The anatomy of a DQG certificate for H₂SiCHCHCH₂, (10e, 10o)

The model geometry is planar Cs, with these bond lengths in Å: C1–C2 1.34; C2–C3 1.43; Si–C3 1.77; C1–H1 1.08; C1–H2 1.08; C2–H3 1.08; C3–H4 1.08; Si–H5 1.46; Si–H6 1.46. Angles: C3–C2–C1 124°, Si–C3–C2 125°, H3–C2–C1 119°, H1–C1–C2 122°, H2–C1–C2 121°, H4–C3–C2 115°, H5–Si–C3 123°, H6–Si–C3 125°. Dihedrals: Si–C3–C2–C1 180°, C3–C2–C1–H1 180°, H5–Si–C3–C2 180°. H is the Coulomb Hamiltonian of 10 electrons in the 10 natural orbitals of a ¹A′ CASSCF/cc-pVDZ solution, with 14 inner orbitals (13 a′, 1 a″) kept full. This finite model is defined by its integrals in double precision, and its lower bounds say nothing about the continuum.

Orbitals (Cs labels; main atomic weights):
1 (a′): σ(C1–C2); C2 2p 32%, C1 2s 26%, C1 2p 22%
2 (a′): σ(C1–H1); C1 2p 50%, H1 1s 36%
3 (a′): σ(Si–H6); H6 1s 54%, Si 3p 31%
4 (a″): π(C–C); C2 2p 46%, C1 2p 33%
5 (a″): π(Si–C3); Si 3p 43%, C3 2p 34%
6 (a″): π*(Si–C3); Si 3p 49%, C3 2p 30%
7 (a″): π*(C–C); C2 2p 46%, C1 2p 31%
8 (a′): σ*(Si–H6); H6 1s 41%, Si 3s 25%, Si 3p 24%
9 (a′): σ*(C1–C2, C1–H1); H1 1s 39%, C1 2s 32%
10 (a′): σ*(C1–C2); C1 2p 40%, C2 2s 19%, C2 2p 19%

The determinant Φ with occupations |2222200000⟩ lies at −405.9443 hartree. E is H's lowest singlet eigenvalue, in millihartree (mEh) from there, and −E will be called the correlation energy. Which spin and symmetry blocks of the D, Q and G conditions carry the lower bound, and which squares hold its slack?

Energy bounds are rounded outwards (lower ones down, upper ones up). The gaps and percentages that follow come from the printed numbers, except the channels' shares in Φ and Ψ, which are rounded to add up to 100%.

⟨H⟩ is linear in the one- and two-electron density matrices (the moments), so its minimum under conditions that every state obeys is a lower bound, here certified in interval arithmetic. The minimizing moments are called the optimum. With annihilators a, occupations n = a†a and their total N, ⟨B†B⟩ ≥ 0 for any linear combination B of monomials aa (D), a†a† (Q) or a†a (G). The moments are spin-invariant, and obey the sum rules ⟨X(N − 10)⟩ = ⟨XS_z⟩ = 0 for X = 1 or a†a. So the 10 electrons form 15 singlet and 30 triplet pairs, as do the 10 holes. The singlet operators are P(p,q) = (a_p↑a_q↓ + a_q↑a_p↓)/√2, P(p,p) = a_p↑a_p↓ and C(p,q) = (a†_p↑a_q↑ + a†_p↓a_q↓)/√2, and the triplets are represented by R(p,q) = a_p↑a_q↑ and M(p,q) = a†_p↑a_q↓. Each condition thus splits into a singlet and a triplet channel, which are matrices with a row for each operator.

Full CI (9,772 ¹A′ functions) gives a state Ψ with the leading weights |2222200000⟩ 0.872, |2222020000⟩ 0.052, |2221111000⟩ 0.020, |2220202000⟩ 0.0090, |2202200200⟩ 0.0083, |2022200020⟩ 0.0029 and occupations 1.984, 1.980, 1.979, 1.938, 1.854, 0.147, 0.061, 0.021, 0.020, 0.016. Ψ proves E ≤ −116.07 and is numerically exact, so a lower bound's gap to that is its own slack. DQG gives E ≥ −127.85 in 1.3 s, a gap of 11.78 mEh, or 10% of the correlation energy.

The multipliers found write H − L = Σ w B†B, with L the bound and w ≥ 0 in mEh, up to the sum rules and the spin average. So in Φ the squares add up to −L = 127.85 mEh. These are the largest, with the leading terms of each normalized B (all such details are uncertified).
block | terms of B that annihilate Φ | its other terms | w | ⟨B†B⟩ in Φ | product
G singlet A′ | 0.39 C(8,8) − 0.27 C(9,9) + 0.27 C(2,10) + … | 0.40 C(3,3) − 0.26 C(2,2) − 0.24 C(1,1) + 0.13 C(5,5) + … | 1733 | 0.012 | 20.8
G singlet A′ | 0.49 C(1,10) + 0.29 C(9,10) − 0.27 C(1,9) + … | 0.24 C(3,3) − 0.20 C(1,1) − 0.14 C(4,4) + 0.08 C(2,2) − 0.08 C(7,4) + … | 1225 | 0.017 | 20.8
G singlet A′ | 0.55 C(2,9) + 0.43 C(2,10) + 0.38 C(1,9) + … | 0.25 C(2,2) − 0.16 C(3,3) + 0.06 C(9,2) + 0.05 C(10,2) + 0.04 C(9,1) + … | 977 | 0.010 | 9.77
G triplet A′ | 0.97 M(3,8) + … | −0.10 M(8,3) + 0.03 M(6,5) + … | 876 | 0.011 | 9.64
That is 48% of the sum.

In Ψ they add up to the gap, and the bound would be exact if every B annihilated Ψ. These are the largest there.
block | terms of B that annihilate Φ | its other terms | w | ⟨B†B⟩ in Ψ | product
G singlet A″ | 0.47 C(1,7) + 0.37 C(4,9) − 0.35 C(4,10) + … | 0.03 C(7,2) + 0.03 C(9,4) + 0.02 C(7,1) + 0.02 C(9,5) + 0.02 C(6,2) + … | 403 | 0.0020 | 0.806
G singlet A′ | 0.49 C(1,10) + 0.29 C(9,10) − 0.27 C(1,9) + … | 0.24 C(3,3) − 0.20 C(1,1) − 0.14 C(4,4) + 0.08 C(2,2) − 0.08 C(7,4) + … | 1225 | 0.00046 | 0.564
G singlet A″ | 0.52 C(2,4) − 0.47 C(2,7) + 0.35 C(2,5) + … | −0.03 C(6,1) − 0.02 C(9,5) + 0.02 C(10,5) − 0.01 C(7,2) − 0.01 C(9,4) + … | 139 | 0.0037 | 0.514
G singlet A′ | 0.60 C(6,7) + 0.39 C(4,6) + 0.38 C(5,4) + … | −0.10 C(1,1) − 0.08 C(5,5) + 0.08 C(4,4) + 0.07 C(7,5) + 0.06 C(2,2) + … | 40.8 | 0.012 | 0.490
That is 20% of the sum.

Each channel's share of those two sums, over all its squares before rounding, and the bound without it:
channel | rows | in Φ | in Ψ | E ≥ without it | factor on the gap
D singlet | 55 | 8% | 6% | −131.87 | ×1.34
D triplet | 45 | < 1% | 8% | −128.65 | ×1.07
Q singlet | 55 | 9% | 7% | −131.66 | ×1.32
Q triplet | 45 | < 1% | 4% | −127.93 | ×1.01
G singlet | 100 | 54% | 54% | −1565 | ×123
G triplet | 100 | 29% | 21% | −141.5 | ×2.16

Without the G singlet, the optimum violates G, for example on orbitals 1 [σ(C1–C2)], 3 [σ(Si–H6)], 8 [σ*(Si–H6)] and 10 [σ*(C1–C2)]. Take B₁ = a†₈↑a₁↑ and B₂ = a†₃↑a₁₀↑.
rounded mean of | Ψ | optimum
B₁†B₁ = n₁↑(1−n₈↑) = n₁↑ − n₁↑n₈↑ | 0.982 | 0.185
B₂†B₂ = (1−n₃↑)n₁₀↑ = n₁₀↑ − n₃↑n₁₀↑ | 0.000 | 0.030
B₁†B₂ = a†₁↑a₈↑a†₃↑a₁₀↑ = a†₁↑a†₃↑a₁₀↑a₈↑ | 0.000 | 0.202
In the last column the cross term's size exceeds the Cauchy–Schwarz limit √(0.185×0.030) = 0.074. For B = B₁ − B₂, ⟨B†B⟩ = 0.185 + 0.030 − 2×0.202 = −0.189, against 0.982 in Ψ.

Without the G triplet, the optimum violates G, for example on orbitals 4 [π(C–C)], 5 [π(Si–C3)], 6 [π*(Si–C3)] and 7 [π*(C–C)]. Take B₁ = a†₇↑a₄↓, B₂ = a†₆↑a₅↓ and B₃ = a†₄↑a₇↓.
rounded mean of | Ψ | optimum
B₁†B₁ = n₄↓(1−n₇↑) = n₄↓ − n₄↓n₇↑ | 0.958 | 0.959
B₂†B₂ = n₅↓(1−n₆↑) = n₅↓ − n₅↓n₆↑ | 0.918 | 0.913
B₃†B₃ = (1−n₄↑)n₇↓ = n₇↓ − n₄↑n₇↓ | 0.020 | 0.031
B₁†B₂ = a†₄↓a₇↑a†₆↑a₅↓ = −a†₄↓a†₆↑a₇↑a₅↓ | 0.026 | 0.021
B₁†B₃ = a†₄↓a₇↑a†₄↑a₇↓ = −a†₄↑a†₄↓a₇↓a₇↑ | 0.100 | 0.160
B₂†B₃ = a†₅↓a₆↑a†₄↑a₇↓ = −a†₄↑a†₅↓a₇↓a₆↑ | 0.081 | 0.114
For B = B₁ + B₂ − 6B₃, the last column gives ⟨B†B⟩ = 0.959 + 0.913 + 36×0.031 + 2×0.021 − 12×0.160 − 12×0.114 = −0.258, against 0.476 in Ψ.

Without the D singlet, the optimum violates D, for example on orbitals 5 [π(Si–C3)], 6 [π*(Si–C3)] and 8 [σ*(Si–H6)]. Take B₁ = a₅↓a₅↑, B₂ = a₆↓a₆↑ and B₃ = a₈↓a₈↑.
rounded mean of | Ψ | optimum
B₁†B₁ = n₅↑n₅↓ | 0.913 | 0.908
B₂†B₂ = n₆↑n₆↓ | 0.059 | 0.063
B₃†B₃ = n₈↑n₈↓ | 0.009 | 0.011
B₁†B₂ = a†₅↑a†₅↓a₆↓a₆↑ | −0.224 | −0.240
B₁†B₃ = a†₅↑a†₅↓a₈↓a₈↑ | −0.004 | −0.052
B₂†B₃ = a†₆↑a†₆↓a₈↓a₈↑ | 0.002 | −0.014
For B = B₁ + 3B₂ + 3B₃, the last column gives ⟨B†B⟩ = 0.908 + 9×0.063 + 9×0.011 − 6×0.240 − 6×0.052 − 18×0.014 = −0.430, against 0.193 in Ψ.

Without the Q singlet, the optimum violates Q, for example on orbitals 3 [σ(Si–H6)], 5 [π(Si–C3)] and 6 [π*(Si–C3)]. Take B₁ = a†₆↑a†₆↓, B₂ = a†₅↑a†₅↓ and B₃ = a†₃↑a†₃↓.
rounded mean of | Ψ | optimum
B₁†B₁ = (1−n₆↑)(1−n₆↓) = 1 − n₆↑ − n₆↓ + n₆↑n₆↓ | 0.912 | 0.904
B₂†B₂ = (1−n₅↑)(1−n₅↓) = 1 − n₅↑ − n₅↓ + n₅↑n₅↓ | 0.059 | 0.067
B₃†B₃ = (1−n₃↑)(1−n₃↓) = 1 − n₃↑ − n₃↓ + n₃↑n₃↓ | 0.010 | 0.011
B₁†B₂ = a₆↓a₆↑a†₅↑a†₅↓ = a†₅↑a†₅↓a₆↓a₆↑ | −0.224 | −0.239
B₁†B₃ = a₆↓a₆↑a†₃↑a†₃↓ = a†₃↑a†₃↓a₆↓a₆↑ | −0.007 | −0.071
B₂†B₃ = a₅↓a₅↑a†₃↑a†₃↓ = a†₃↑a†₃↓a₅↓a₅↑ | 0.002 | −0.005
For B = B₁ + 3B₂ + 3B₃, the last column gives ⟨B†B⟩ = 0.904 + 9×0.067 + 9×0.011 − 6×0.239 − 6×0.071 − 18×0.005 = −0.344, against 0.183 in Ψ.

Without the D triplet, the optimum violates D, for example on orbitals 1 [σ(C1–C2)], 2 [σ(C1–H1)], 9 [σ*(C1–C2, C1–H1)] and 10 [σ*(C1–C2)]. Take B₁ = a₁₀↑a₁↑, B₂ = a₉↑a₁↑ and B₃ = a₁₀↑a₂↑.
rounded mean of | Ψ | optimum
B₁†B₁ = n₁↑n₁₀↑ | 0.00502 | 0.00506
B₂†B₂ = n₁↑n₉↑ | 0.00575 | 0.00450
B₃†B₃ = n₂↑n₁₀↑ | 0.00349 | 0.00217
B₁†B₂ = n₁↑a†₁₀↑a₉↑ | 0.00258 | 0.00328
B₁†B₃ = n₁₀↑a†₁↑a₂↑ | 0.00264 | 0.00352
B₂†B₃ = a†₁↑a†₉↑a₁₀↑a₂↑ | −0.00029 | 0.00015
For B = B₁ − B₂ − B₃, the last column gives ⟨B†B⟩ = 0.00506 + 0.00450 + 0.00217 − 2×0.00328 − 2×0.00352 + 2×0.00015 = −0.00157, against 0.00324 in Ψ.

Dropping a single symmetry block of G gives these lower bounds, and factors on the gap.
symmetry | rows | singlet | triplet
A′ | 52 | −1537 (×121) | −141.4 (×2.15)
A″ | 48 | −133.13 (×1.45) | −127.98 (×1.01)